H₄³⁺ as an irregular planar cluster, lowest π state: a lower bound from the local energy of a combination of Slater functions

An electron moves around these fixed nuclei, with positions (x, y, z) in bohr:
  1: charge 1 at (−0.1, 2.1, 0)
  2: charge 1 at (−0.1, −1.3, 0)
  3: charge 1 at (4.2, −0.4, 0)
  4: charge 1 at (−4, −0.4, 0)
E is the lowest level that is odd in z. In atomic units, without the constant repulsion between the nuclei, H = −∇²/2 + V, where V is the sum over the nuclei of −(charge)/(distance from the nucleus). The lowest such state is χ = z times a positive function, as it has no nodes beyond those that its symmetry forces. Since ∇²χ = 0, ∇²(χf) = χΔf, where Δf = ∇²f + 2∇χ·∇f/χ.
A variational calculation with many Gaussians gives E ≈ −0.7935 (computed). The task is to prove a lower bound without a basis set.

Terms that are alike share a coefficient, and are written as sums:
  Σ is over all the nuclei
  Σ_A is over nucleus 1
  Σ_B is over nucleus 2
  Σ_D is over nucleus 4
  Σ_K is over the pair (1, 2), 3.4 apart
  Σ_L is over the pair (2, 4), 4.0 apart
  Σ_M is over the pair (2, 3), 4.4 apart
  Σ_N is over the pair (1, 4), 4.6 apart
  Σ_O is over the pair (1, 3), 5.0 apart
  Σ_T is over the triple (1, 2, 4)
  Σ_U is over the triple (1, 2, 3)
Inside a sum, a, b and d are the electron's distances from the first, second and third nucleus. So |∇a| = 1 and Δa = 4/a, and c = ∇a·∇b is the cosine of the angle between the directions to the two nuclei. Also r² = x² + y² + z².

For a positive function P, which may have cusps but no kink across a surface, the local energy of φ = χP is
  W = Hφ/φ = V − ΔP/(2P).
For any state ψ of this symmetry, integration by parts gives ⟨ψ|H − W|ψ⟩ = ∫|∇ψ − ψ∇φ/φ|²/2 ≥ 0, so E ≥ inf W (Barta's inequality). If P is a linear combination of fixed functions, W ≥ a given bound is one linear constraint on the coefficients for each point, so the best bound comes from linear programs, and needs no integrals. Only a few constraints are active. Adding a multiple of f to P changes W at the rate ((V − W)f − Δf/2)/P. The sum of these rates, weighted by the active constraints' Lagrange multipliers, is the rate at which the best bound starts to change, so it gives the coefficient's sign. The exception is an f that outgrows P far away, as a negative coefficient would then make P negative. Limits are for ε → 0⁺. Where W diverges, the constraint is that its leading coefficient is not negative, and the rates are those of that coefficient. The rates use the printed coefficients. Multipliers and optimized values are only computed. The multipliers add up to 1, apart from those where W diverges, and negligible ones are left out. “Proved” means that P > 0 and W ≥ the bound were verified for all configurations by interval arithmetic on boxes, with 1/r as a coordinate far away, and with each pole bounded through its coefficient. Proved bounds are rounded down, and the gaps and their percentages come from the bounds and E as printed.

Far away, W tends to −k²/2 if P falls off as exp(−kr), so the bound can only approach E if k ≤ √(−2E) ≈ 1.26. Start with equal orbitals on all the nuclei, P = Σ(exp(−a)). At a nucleus, W has a pole with coefficient 2/P minus the charge. For one nucleus of each kind:
  nucleus 1: P ≈ 1.050, coefficient 0.905
  nucleus 2: P ≈ 1.064, coefficient 0.880
  nucleus 3: P ≈ 1.020, coefficient 0.961
  nucleus 4: P ≈ 1.028, coefficient 0.946
No pole is negative, and E ≥ −1.1 is proved, which leaves a gap of 0.31 to the computed E. W is lowest at (−1.6, 0.3, 0), 2.2 from nucleus 2, which is constraint (1).

Each new term comes from a scan of simple ones, with exponents and constants sized from the variational calculation. Every candidate in turn is added, with all the coefficients roughly optimized, and is set aside if that fails or makes them very large. One of the rest is picked by how close its bound comes to the computed E, with a penalty for a long formula. The other candidates shown are sampled afterwards, favouring those that gain, but leaving out any that beat it or nearly tie. Pairs of the candidates shown are tried too, though some may be skipped. A pair is kept only if it looks clearly better than those tried that include the term picked and have no tiny coefficient. The search also tries dropping a term that it added earlier. These tries are reported only when they are adopted.

Round 1. About 190 candidates are tried for a term βf, including these:
  f = Σ_O(exp(−0.5a − b)), Δf = Σ_O((−2/a − 4/b + 1.25 + c) exp(−0.5a − b)).
  f = Σ_M((a² − b²) exp(−1.5a)), Δf = Σ_M((−12a + 6b²/a + 2.25a² − 2.25b² + 6bc) exp(−1.5a)).
  f = Σ_N(exp(−0.8a − 0.2b)), Δf = Σ_N((−3.2/a − 0.8/b + 0.04(17 + 8c)) exp(−0.8a − 0.2b)).
  f = exp(−1.5√(20 + r²)), Δf = (2.25r²/(20 + r²) + 1.5r²/((20 + r²)√(20 + r²)) − 7.5/√(20 + r²)) exp(−1.5√(20 + r²)).
  f = Σ_K(exp(−0.5a − 0.5b)), Δf = Σ_K((−2/a − 2/b + 0.5 + 0.5c) exp(−0.5a − 0.5b)).
  f = Σ_O(b² exp(−a)), Δf = Σ_O((10 − 4b²/a + b² − 4bc) exp(−a)). It outgrows P far away, so β ≥ 0.
With all the coefficients optimized again:
  f | rate at (1) | best β | bound
  Σ_O(exp(−0.5a − b)) | −0.0015 | no gain (meaning under about 1% of what is left to gain)
  Σ_M((a² − b²) exp(−1.5a)) | −0.45 | −0.011 | −1.09
  Σ_N(exp(−0.8a − 0.2b)) | 0.089 | 0.26 | −1.08
  exp(−1.5√(20 + r²)) | 0.00077 | 630 | −0.97
  Σ_K(exp(−0.5a − 0.5b)) | 0.11 | 3.3 | −1.01
  Σ_O(b² exp(−a)) | 0.42 | no gain
Keep exp(−1.5√(20 + r²)), so that P = Σ(exp(−a)) + β exp(−1.5√(20 + r²)).
With β = 600, E ≥ −0.975 is proved, which leaves a gap of 0.18.
At the optimum, the active constraint is:
  (1) (−2.25, −0.4, 0), 1.8 from nucleus 4: multiplier 1

Round 2. About 190 candidates are tried for a term γf, including these:
  f = Σ_N(exp(−0.5a − b)), Δf = Σ_N((−2/a − 4/b + 1.25 + c) exp(−0.5a − b)).
  f = z² exp(−1.5√(5 + r²)), Δf = (6 + 2.25r²z²/(5 + r²) + 1.5r²z²/((5 + r²)√(5 + r²)) − 13.5z²/√(5 + r²)) exp(−1.5√(5 + r²)).
  f = Σ_K((a − b)² exp(−0.5a − 0.5b)), Δf = Σ_K((8(a − b)/a − 2(a − b)²/a − 8(a − b)/b − 2(a − b)²/b + 4(1 − c) + 0.5(1 + c)(a − b)²) exp(−0.5a − 0.5b)).
  f = Σ_N((a − b)² exp(−0.5a − 0.5b)), Δf = Σ_N((8(a − b)/a − 2(a − b)²/a − 8(a − b)/b − 2(a − b)²/b + 4(1 − c) + 0.5(1 + c)(a − b)²) exp(−0.5a − 0.5b)).
  f = Σ_L(ab exp(−0.5a − 0.5b)), Δf = Σ_L((4a/b + 4b/a − 3a − 3b + 2c + 0.5ab − ac − bc + 0.5abc) exp(−0.5a − 0.5b)). It outgrows P far away, so γ ≥ 0.
  f = Σ_K((a + b) exp(−0.5a − 0.5b)), Δf = Σ_K((4/a + 4/b − 6 − 2a/b − 2b/a + 0.5a + 0.5b − 2c + 0.5ac + 0.5bc) exp(−0.5a − 0.5b)). It outgrows P far away, so γ ≥ 0.
  f = Σ_N(ab exp(−0.5a − 0.5b)), Δf = Σ_N((4a/b + 4b/a − 3a − 3b + 2c + 0.5ab − ac − bc + 0.5abc) exp(−0.5a − 0.5b)). It outgrows P far away, so γ ≥ 0.
With all the coefficients optimized again:
  f | rate at (1) | best γ | bound
  Σ_N(exp(−0.5a − b)) | 0.035 | 4.2 | −0.932
  z² exp(−1.5√(5 + r²)) | −0.039 | −1.6 | −0.907
  Σ_K((a − b)² exp(−0.5a − 0.5b)) | −0.092 | −0.12 | −0.968
  Σ_N((a − b)² exp(−0.5a − 0.5b)) | −0.12 | −0.11 | −0.964
  Σ_L(ab exp(−0.5a − 0.5b)) | −0.22 | no gain
  Σ_K((a + b) exp(−0.5a − 0.5b)) | −0.057 | no gain
  Σ_N(ab exp(−0.5a − 0.5b)) | −0.20 | no gain
Keep z² exp(−1.5√(5 + r²)), so that P = Σ(exp(−a)) + β exp(−1.5√(20 + r²)) + γz² exp(−1.5√(5 + r²)).
With γ = −1.6 and β = 500, E ≥ −0.908 is proved, which leaves a gap of 0.11.
At the optimum, the active constraints are:
  (1) (−2.3, −0.5, 0), 1.7 from nucleus 4: multiplier 0.66
  (2) (0, 0, 5), 5.2 from nucleus 2: multiplier 0.34

Round 3. About 190 candidates are tried for a term δf, including these:
  f = x² exp(−√(5 + r²))/(5 + r²), Δf = (2/(5 + r²) − 9x²/((5 + r²)√(5 + r²)) − 18x²/(5 + r²)² + r²x²/(5 + r²)² + 5r²x²/((5 + r²)²√(5 + r²)) + 8r²x²/(5 + r²)³) exp(−√(5 + r²)).
  f = Σ_L(exp(−0.5a − 0.5b)/(a + b)), Δf = Σ_L((−2/(a(a + b)) − 2/(b(a + b)) + 0.5(1 + c)/(a + b) − 4/(a(a + b)²) − 4/(b(a + b)²) + 2(1 + c)/(a + b)² + 4(1 + c)/(a + b)³) exp(−0.5a − 0.5b)).
  f = Σ_M((b² − a²) exp(−1.5b)), Δf = Σ_M((6a²/b − 12b − 2.25a² + 6ac + 2.25b²) exp(−1.5b)).
  f = Σ_N(a exp(−b)), Δf = Σ_N((4/a − 4a/b + a − 2c) exp(−b)). It outgrows P far away, so δ ≥ 0.
  f = Σ_T(exp(−0.34a − 0.34b − 0.34d)).
  f = Σ_L(exp(−0.8a − 0.2b)), Δf = Σ_L((−3.2/a − 0.8/b + 0.04(17 + 8c)) exp(−0.8a − 0.2b)).
  f = Σ_B(a³ exp(−a)), Δf = Σ_B((18a − 10a² + a³) exp(−a)). It outgrows P far away, so δ ≥ 0.
With all the coefficients optimized again:
  f | rates at (1), (2) | weighted sum | best δ | bound
  x² exp(−√(5 + r²))/(5 + r²) | 0.022, −0.0059 | 0.013 | 2.4 | −0.881
  Σ_L(exp(−0.5a − 0.5b)/(a + b)) | 0.054, 0.000036 | 0.036 | 7.2 | −0.887
  Σ_M((b² − a²) exp(−1.5b)) | −0.0033, 0.0021 | −0.0015 | no gain
  Σ_N(a exp(−b)) | −0.25, 0.035 | −0.15 | no gain
  Σ_T(exp(−0.34a − 0.34b − 0.34d)) | 0.042, 0.019 | 0.034 | 1.1 | −0.876
  Σ_L(exp(−0.8a − 0.2b)) | 0.034, 0.024 | 0.031 | 1.7 | −0.895
  Σ_B(a³ exp(−a)) | −1.2, 12 | 3.3 | 0.0085 | −0.899
Keep Σ_T(exp(−0.34a − 0.34b − 0.34d)), so that P = Σ(exp(−a)) + β exp(−1.5√(20 + r²)) + γz² exp(−1.5√(5 + r²)) + δ Σ_T(exp(−0.34a − 0.34b − 0.34d)).
With δ = 1, γ = −1.3 and β = 440, E ≥ −0.879 is proved, which leaves a gap of 0.086.
At the optimum, the active constraints are:
  (1) (2.4, −0.6, 0), 1.8 from nucleus 3: multiplier 0.55
  (2) (0.7, 0, 5.1), 5.3 from nucleus 2: multiplier 0.42
  (3) (−2.3, −0.8, 0), 1.7 from nucleus 4: multiplier 0.03

Round 4. So far k = 1. Try other values in P = Σ(exp(−ka)) + β exp(−1.5√(20 + r²)) + γz² exp(−1.5√(5 + r²)) + δ Σ_T(exp(−ka/3 − kb/3 − kd/3)), with k/3 rounded up to two digits, optimizing the coefficients for each:
  k = 0.9: −0.873
  k = 1: −0.876
  k = 1.1: −0.903
  k = 1.2: −0.946
Keep k = 0.9, so that P = Σ(exp(−0.9a)) + β exp(−1.5√(20 + r²)) + γz² exp(−1.5√(5 + r²)) + δ Σ_T(exp(−0.3a − 0.3b − 0.3d)).
With δ = 1.3, γ = −2 and β = 500, E ≥ −0.875 is proved, which leaves a gap of 0.082.

Round 5. About 190 candidates are tried for a term ηf, including these:
  f = y² exp(−1.5√(20 + r²)), Δf = (2 + 2.25r²y²/(20 + r²) + 1.5r²y²/((20 + r²)√(20 + r²)) − 13.5y²/√(20 + r²)) exp(−1.5√(20 + r²)).
  f = Σ_M((b − a) exp(−0.9b)), Δf = Σ_M((−4/a + 4/b − 5.4 + 3.6a/b − 0.81a + 0.81b + 1.8c) exp(−0.9b)).
  f = Σ_A(a² exp(−1.5a)), Δf = Σ_A((10 − 12a + 2.25a²) exp(−1.5a)).
  f = Σ_N(exp(−0.45a − 0.45b)/(a + b)), Δf = Σ_N((−1.8/(a(a + b)) − 1.8/(b(a + b)) + 0.405(1 + c)/(a + b) − 4/(a(a + b)²) − 4/(b(a + b)²) + 1.8(1 + c)/(a + b)² + 4(1 + c)/(a + b)³) exp(−0.45a − 0.45b)).
  f = Σ_D(a exp(−1.5a)), Δf = Σ_D((4/a − 9 + 2.25a) exp(−1.5a)).
  f = Σ_D(exp(−0.9a)), Δf = Σ_D((0.81 − 3.6/a) exp(−0.9a)).
  f = Σ_B(a exp(−0.9a)), Δf = Σ_B((4/a − 5.4 + 0.81a) exp(−0.9a)). It outgrows P far away, so η ≥ 0.
With all the coefficients optimized again:
  f | best η | bound
  y² exp(−1.5√(20 + r²)) | −22 | −0.856
  Σ_M((b − a) exp(−0.9b)) | 0.13 | −0.858
  Σ_A(a² exp(−1.5a)) | −0.42 | −0.865
  Σ_N(exp(−0.45a − 0.45b)/(a + b)) | no gain
  Σ_D(a exp(−1.5a)) | 0.33 | −0.872
  Σ_D(exp(−0.9a)) | no gain
  Σ_B(a exp(−0.9a)) | no gain
Keep y² exp(−1.5√(20 + r²)), so that P = Σ(exp(−0.9a)) + β exp(−1.5√(20 + r²)) + γz² exp(−1.5√(5 + r²)) + δ Σ_T(exp(−0.3a − 0.3b − 0.3d)) + ηy² exp(−1.5√(20 + r²)).
With η = −22, δ = 1.5, γ = −2.3 and β = 530, E ≥ −0.858 is proved, which leaves a gap of 0.065.

Round 6. About 180 candidates are tried for a term ζf, including these:
  f = Σ_U(abd exp(−0.3a − 0.3b − 0.3d)). It outgrows P far away, so ζ ≥ 0.
  f = Σ_M(a² exp(−0.9b)), Δf = Σ_M((10 − 3.6a²/b + 0.81a² − 3.6ac) exp(−0.9b)). It outgrows P far away, so ζ ≥ 0.
  f = Σ_U(exp(−0.3a − 0.3b − 0.3d)).
  f = Σ_O((b² − a²) exp(−1.5b)), Δf = Σ_O((6a²/b − 12b − 2.25a² + 6ac + 2.25b²) exp(−1.5b)).
  f = Σ_N(a exp(−0.9b)), Δf = Σ_N((4/a − 3.6a/b + 0.81a − 1.8c) exp(−0.9b)). It outgrows P far away, so ζ ≥ 0.
  f = Σ_M(exp(−0.45a − 0.9b)), Δf = Σ_M((−1.8/a − 3.6/b + 0.2025(5 + 4c)) exp(−0.45a − 0.9b)).
  f = Σ_A(a² exp(−1.5a)).
With all the coefficients optimized again:
  f | best ζ | bound
  Σ_U(abd exp(−0.3a − 0.3b − 0.3d)) | no gain
  Σ_M(a² exp(−0.9b)) | no gain
  Σ_U(exp(−0.3a − 0.3b − 0.3d)) | 1.9 | −0.846
  Σ_O((b² − a²) exp(−1.5b)) | 0.014 | −0.850
  Σ_N(a exp(−0.9b)) | no gain
  Σ_M(exp(−0.45a − 0.9b)) | 0.23 | −0.852
  Σ_A(a² exp(−1.5a)) | −0.099 | −0.855
Keep Σ_U(exp(−0.3a − 0.3b − 0.3d)), so that P = Σ(exp(−0.9a)) + β exp(−1.5√(20 + r²)) + γz² exp(−1.5√(5 + r²)) + δ Σ_T(exp(−0.3a − 0.3b − 0.3d)) + ηy² exp(−1.5√(20 + r²)) + ζ Σ_U(exp(−0.3a − 0.3b − 0.3d)).
With ζ = 2, η = −24, δ = 3.5, γ = −1.7 and β = 330, E ≥ −0.847 is proved, which leaves a gap of 0.054.
At the optimum, the active constraints are:
  (1) (0.1, 0.2, 2.2), 2.7 from nucleus 2: multiplier 0.39
  (2) (−2.2, −1.4, 0), 2.1 from nuclei 2 and 4: multiplier 0.26
  (3) (2.2, −1.7, 0), 2.3 from nucleus 2: multiplier 0.16
  (4) (−0.1, −0.7, 0), 0.60 from nucleus 2: multiplier 0.11
  (5) (1.3, −4.1, 0), 3.1 from nucleus 2: multiplier 0.08

Round 7. About 180 candidates are tried for a term κf, including these:
  f = Σ_L(exp(−0.45a − 0.45b)/(a + b)), Δf = Σ_L((−1.8/(a(a + b)) − 1.8/(b(a + b)) + 0.405(1 + c)/(a + b) − 4/(a(a + b)²) − 4/(b(a + b)²) + 1.8(1 + c)/(a + b)² + 4(1 + c)/(a + b)³) exp(−0.45a − 0.45b)).
  f = Σ_L((b − a) exp(−0.9b)), Δf = Σ_L((−4/a + 4/b − 5.4 + 3.6a/b − 0.81a + 0.81b + 1.8c) exp(−0.9b)).
  f = Σ_M(exp(−0.9b)/(3 + a)), Δf = Σ_M((−3.6/(b(3 + a)) + 0.81/(3 + a) − 4/(a(3 + a)²) + 1.8c/(3 + a)² + 2/(3 + a)³) exp(−0.9b)).
  f = Σ_U(abd exp(−0.3a − 0.3b − 0.3d)). It outgrows P far away, so κ ≥ 0.
  f = exp(−0.9√(20 + r²)), Δf = (0.81r²/(20 + r²) + 0.9r²/((20 + r²)√(20 + r²)) − 4.5/√(20 + r²)) exp(−0.9√(20 + r²)).
With all the coefficients optimized again:
  f | rates at (1), (2), (3), (4), (5) | weighted sum | best κ | bound
  Σ_L(exp(−0.45a − 0.45b)/(a + b)) | −0.0014, 0.034, −0.0016, 0.0080, −0.00077 | 0.0089 | 0.69 | −0.840
  Σ_L((b − a) exp(−0.9b)) | 0.0028, 0.32, −0.0089, −0.027, 0.00034 | 0.080 | 0.13 | −0.838
  Σ_M(exp(−0.9b)/(3 + a)) | −0.0013, −0.00048, 0.0084, −0.0027, −0.00014 | 0.00040 | no gain
  Σ_U(abd exp(−0.3a − 0.3b − 0.3d)) | −0.60, −0.71, −1.0, −2.4, 1.4 | −0.73 | no gain
  exp(−0.9√(20 + r²)) | 0.0011, −0.0024, −0.0015, −0.012, 0.0038 | −0.0015 | −14 | −0.831
Keep exp(−0.9√(20 + r²)), so that P = Σ(exp(−0.9a)) + β exp(−1.5√(20 + r²)) + γz² exp(−1.5√(5 + r²)) + δ Σ_T(exp(−0.3a − 0.3b − 0.3d)) + ηy² exp(−1.5√(20 + r²)) + ζ Σ_U(exp(−0.3a − 0.3b − 0.3d)) + κ exp(−0.9√(20 + r²)).
With κ = −14, ζ = 4.4, η = −10, δ = 5.9, γ = −0.75 and β = 286, E ≥ −0.832 is proved, which leaves a gap of 0.039.
At the optimum, the active constraints are:
  (1) (0.2, −0.4, 2.5), 2.7 from nucleus 2: multiplier 0.34
  (2) (−1.9, −1.6, 0), 1.8 from nucleus 2: multiplier 0.25
  (3) (−0.1, −0.5, 0), 0.80 from nucleus 2: multiplier 0.15
  (4) (0.6, −2.4, 3), 3.3 from nucleus 2: multiplier 0.14
  (5) (2, −2, 0), 2.2 from nucleus 2: multiplier 0.12

Round 8. About 180 candidates are tried for a term νf, including these:
  f = Σ_M(exp(−0.18a − 0.72b)), Δf = Σ_M((−0.72/a − 2.88/b + 0.0324(17 + 8c)) exp(−0.18a − 0.72b)).
  f = Σ_M(b exp(−0.9a)), Δf = Σ_M((4/b − 3.6b/a + 0.81b − 1.8c) exp(−0.9a)). It outgrows P far away, so ν ≥ 0.
  f = Σ_K(a exp(−0.9b)), Δf = Σ_K((4/a − 3.6a/b + 0.81a − 1.8c) exp(−0.9b)). It outgrows P far away, so ν ≥ 0.
  f = Σ_D(exp(−0.9a)).
With all the coefficients optimized again:
  f | rates at (1), (2), (3), (4), (5) | weighted sum | best ν | bound
  Σ_M(exp(−0.18a − 0.72b)) | −0.0054, −0.0046, −0.017, 0.0017, 0.020 | −0.0029 | no gain
  Σ_M(b exp(−0.9a)) | 0.012, 0.19, 0.51, 0.20, −0.27 | 0.12 | 0.058 | −0.825
  Σ_K(a exp(−0.9b)) | −0.014, 0.049, −0.062, 0.30, 0.094 | 0.051 | 0.070 | −0.828
  Σ_D(exp(−0.9a)) | −0.0069, −0.024, −0.020, −0.0037, −0.0031 | −0.012 | −0.50 | −0.827
Keep Σ_M(b exp(−0.9a)), so that P = Σ(exp(−0.9a)) + β exp(−1.5√(20 + r²)) + γz² exp(−1.5√(5 + r²)) + δ Σ_T(exp(−0.3a − 0.3b − 0.3d)) + ηy² exp(−1.5√(20 + r²)) + ζ Σ_U(exp(−0.3a − 0.3b − 0.3d)) + κ exp(−0.9√(20 + r²)) + ν Σ_M(b exp(−0.9a)).
With ν = 0.06, κ = −28, ζ = 9.4, η = −7, δ = 9, γ = −0.4 and β = 300, E ≥ −0.826 is proved, which leaves a gap of 0.033.

In all, P = Σ(exp(−0.9a)) + 300 exp(−1.5√(20 + r²)) − 0.4z² exp(−1.5√(5 + r²)) + 9 Σ_T(exp(−0.3a − 0.3b − 0.3d)) − 7y² exp(−1.5√(20 + r²)) + 9.4 Σ_U(exp(−0.3a − 0.3b − 0.3d)) − 28 exp(−0.9√(20 + r²)) + 0.06 Σ_M(b exp(−0.9a))
gives E ≥ −0.826. The gap is 4.1% of the binding energy, −E.